Exactly solvable pieces for the spin-1 Heisenberg model on the triangular kagome lattice with centred dodecagons, J = (1, −1/2, 1, 1/2)

Spins 1 sit on the infinite triangular kagome lattice with centred dodecagons. Its 2D cell has ten sites (A, B1 to B3, C1 to C6), and C4(−1,1) is C4 shifted by (−1,1) cells. Each cell's 30 bonds form four symmetry classes:
class 1, J₁ = 1: B1–C1, B1–C2, B1–C3, B1–C4, B2–C1, B2–C4(−1,1), B2–C5, B2–C6(−1,1), B3–C2(0,−1), B3–C3, B3–C5(0,−1), B3–C6 (making a connected net)
class 2, J₂ = −1/2: C1–C2, C1–C5, C2–C5, C3–C4, C3–C6, C4–C6 (making triangles)
class 3, J₃ = 1: A–B1, A–B1(−1,0), A–B2, A–B2(0,−1), A–B3, A–B3(−1,1) (spokes, making a connected net)
class 4, J₄ = 1/2: A–C1, A–C2(−1,0), A–C3, A–C4(−1,0), A–C5(0,−1), A–C6(−1,1) (spokes, making six-arm stars)
H = Σ J Sᵢ·Sⱼ counts each bond once, with ħ = 1. Bound the ground-state energy per site, e.

Decimal bounds are rounded outwards (lower ones down, upper ones up). Gaps and percentages come from the printed numbers.

Let cₖ be the mean of ⟨S·S⟩ over class k. The classes have 6/5, 3/5, 3/5 and 3/5 bonds per site, so e = (6/5)c₁ − (3/10)c₂ + (3/5)c₃ + (3/10)c₄. An operator inequality on a small piece, averaged over its symmetry copies, constrains c₁, c₂, c₃ and c₄ in any state. Minimizing e under such constraints gives a lower bound. A piece's sites are numbered as listed, and a sum of spins shares its letter with its quantum number.

Single bonds allow −2 ≤ c₁, c₂, c₃, c₄ ≤ 1, so e ≥ −9/2, with the optimum c = (−2, 1, −2, −2).

Stars.
(a) On the six-arm star {A, C1, C3, C2(−1,0), C4(−1,0), C5(0,−1), C6(−1,1)}, K = S₂+…+S₇ and T = S₁+K give S₁·K = (1/2)T(T+1) − (1/2)K(K+1) − 1, with minimum −7 at (K, T) = (6, 5) (next −6 at (5, 4), then −5 at (4, 3)). Its six bonds of class 4 give 6c₄ ≥ −7, which the last optimum's −12 violates.
(b) The six-arm star {B1, A, C1, C2, C3, C4, A(1,0)} has the levels of (a). Its bonds 1–3, 1–4, 1–5, 1–6 (class 1) and 1–2, 1–7 (class 3) give 4c₁ + 2c₃ ≥ −7, which the last optimum's −12 violates.
By c₂ ≤ 1, (a) and (b), e = (3/10)(−c₂) + (1/20)(6c₄) + (3/10)(4c₁ + 2c₃) ≥ −3/10 − 7/20 − 21/10 = −11/4, now at c = (−5/4, 1, −1, −7/6).

Simplices.
(c) On the triangle {A, B2, C1}, T = S₁+S₂+S₃ gives S₁·S₂ + S₁·S₃ + S₂·S₃ = (1/2)T(T+1) − 3, with minimum −3 at T = 0 (next −2 at 1, then 0 at 2). Its bonds 2–3 (class 1), 1–2 (class 3) and 1–3 (class 4) give c₁ + c₃ + c₄ ≥ −3, which the last optimum's −41/12 violates.
The new optimum also rests on a piece of an earlier kind.
(d) On the four-arm star {B1, C1, C2, C3, C4}, K = S₂+S₃+S₄+S₅ and T = S₁+K give S₁·K = (1/2)T(T+1) − (1/2)K(K+1) − 1, with minimum −5 at (K, T) = (4, 3) (next −4 at (3, 2), then −3 at (2, 1)). Its four bonds of class 1 give 4c₁ ≥ −5, which the last optimum's −5 just meets.
By c₂ ≤ 1, (d), (b) and (c), e = (3/10)(−c₂) + (3/40)(4c₁) + (3/20)(4c₁ + 2c₃) + (3/10)(c₁ + c₃ + c₄) ≥ −3/10 − 3/8 − 21/20 − 9/10 = −21/8, now at c = (−5/4, 1, −1, −3/4).

Complete multipartite pieces gain nothing, as c = (−5/4, 1, −1, −3/4) still satisfies all 4 inequalities kept for these pieces, which aren't listed here.

Pieces with weighted inner bonds.
(e) On the 7-site piece {B1, C1, C2, A, C3, C4, A(1,0)}, K = S₄+S₅, L = S₆+S₇, M = S₂+S₃+K+L and T = S₁+M give 2S₁·M + S₆·S₇ + S₄·S₅ = T(T+1) − M(M+1) + (1/2)L(L+1) + (1/2)K(K+1) − 6, with minimum −12 at (K, L, M, T) = (1, 1, 4, 3), (1, 2, 5, 4) and (2, 2, 6, 5) (next −11 at (0, 1, 3, 2) and (0, 2, 4, 3)), up to swapping like groups of sites. Its bonds 1–2, 1–3, 1–5, 1–6 (class 1), 1–4, 1–7 (class 3) and 4–5, 6–7 (class 4), counted with their weights, give 8c₁ + 4c₃ + 2c₄ ≥ −12, which the last optimum's −31/2 violates.
By c₂ ≤ 1 and (e), e = (3/10)(−c₂) + (3/20)(8c₁ + 4c₃ + 2c₄) ≥ −3/10 − 9/5 = −21/10, now at c = (−5/4, 1, −1, 1).

Trial states give upper bounds.
Put B1, B2 and B3 down and A, C1, C2, C3, C4, C5 and C6 up in every cell. Then 12 of 12, 0 of 6, 6 of 6 and 0 of 6 bonds are antiparallel, so c = (−1, 1, −1, 1) and e ≤ −9/5 = −1.8.
On each antiparallel bond, with i up and j down, now apply exp(−2iθ SˣᵢSʸⱼ), and write s = sin θ, u = cos θ. These gates commute, and a partner of spin S shortens a site's mean spin by u^(2S). Summing 2S over a site's partners gives m = 12 (A, B1, B2, B3) and 4 (C1, C2, C3, C4, C5, C6). With g = uᵐ⁻¹, a gated bond's ⟨S·S⟩ is multiplied by gᵢgⱼ + s(gᵢ + gⱼ), and any other's by u^(2S) for each partner that its ends don't share:
  c₁ = −u¹⁴ − su³ − su¹¹
  c₂ = u⁴
  c₃ = −u²² − 2su¹¹
  c₄ = u⁸
At s = 0.12, c ≈ (−1.1317, 0.9714, −1.0741, 0.9436) and e ≤ −2.0108.

Each row keeps the pieces above it, except in the last column. Gaps run from the exact fractions above to the −2.0108 of the gated state, relative to its magnitude.
pieces added | inequalities kept for these pieces (the strongest for each left side) | e ≥ | gap | e ≥ from these and single bonds
single bonds | 8 | −4.5000 | 124% | −4.5000
stars | 24 | −2.7500 | 37% | −2.7500
simplices | 3 | −2.6250 | 31% | −3.6000
complete multipartite pieces | 4 | −2.6250 | 31% | −3.6000
pieces with weighted inner bonds | 193 | −2.1000 | 4.4% | −2.1000
The last column also rests on:
  2c₁ + 2c₄ ≥ −6, from equal weights on the square {A, B1, C1, C3} (opposite corners first)
  2c₁ + 2c₃ ≥ −6, from equal weights on the square {A, C1, B1, B2} (opposite corners first)
  for simplices, e = (9/10)c₁ + (3/10)(−c₂) + (3/10)c₃ + (3/10)(c₁ + c₃ + c₄) ≥ −9/5 − 3/10 − 3/5 − 9/10 = −18/5
  for complete multipartite pieces, e = (3/10)c₁ + (3/10)(−c₂) + (3/20)(2c₁ + 2c₄) + (3/10)(2c₁ + 2c₃) ≥ −3/5 − 3/10 − 9/10 − 9/5 = −18/5
Of the inequalities kept in all rows together, 217 aren't printed above, as no bound in the table needs them.

So −2.1000 ≤ e ≤ −2.0108. The gated state leaves slack 0.0286 in c₂ ≤ 1 and 0.5372 in (e). Multiplied by 3/10 and 3/20, that is 10% and 90% of the gap of 0.0892. With e ≤ −2.0108, single bonds and the lettered inequalities force −1.250 ≤ c₁ ≤ −0.234; c₂ ≥ 0.702; c₃ ≤ 0.232; c₄ ≥ −1.167.

Varying J₃ alone also uses:
  6c₃ ≥ −7, from equal weights on the six-arm star {A, B1, B2, B3, B1(−1,0), B2(0,−1), B3(−1,1)}
  8c₁ + 4c₃ + 4c₄ ≥ −12, from weights 2 (1–2, 1–3, 1–4, 1–5, 1–6, 1–7) and 1 (2–3, 2–4, 5–6, 5–7) on the 7-site piece {B1, A, C1, C3, A(1,0), C2, C4}
  12c₁ + 6c₃ + 4c₄ ≥ −17, from weights 3 (1–2, 1–3, 1–4, 1–5, 1–6, 1–7) and 1 (2–3, 2–4, 5–6, 5–7) on the 7-site piece {B1, A, C1, C3, A(1,0), C2, C4}
The bound is then a broken line:
J₃ | optimal c | e ≥
0 to 1/2 | (−5/4, 1, 2/3, −7/6) | −43/20 + (2/5)J₃
1/2 to 3/4 | (−5/4, 1, 0, −1/2) | −39/20
3/4 to 1 | (−5/4, 1, −1, 1) | −3/2 − (3/5)J₃
1 to 2 | (−7/6, 1, −7/6, 1) | −7/5 − (7/10)J₃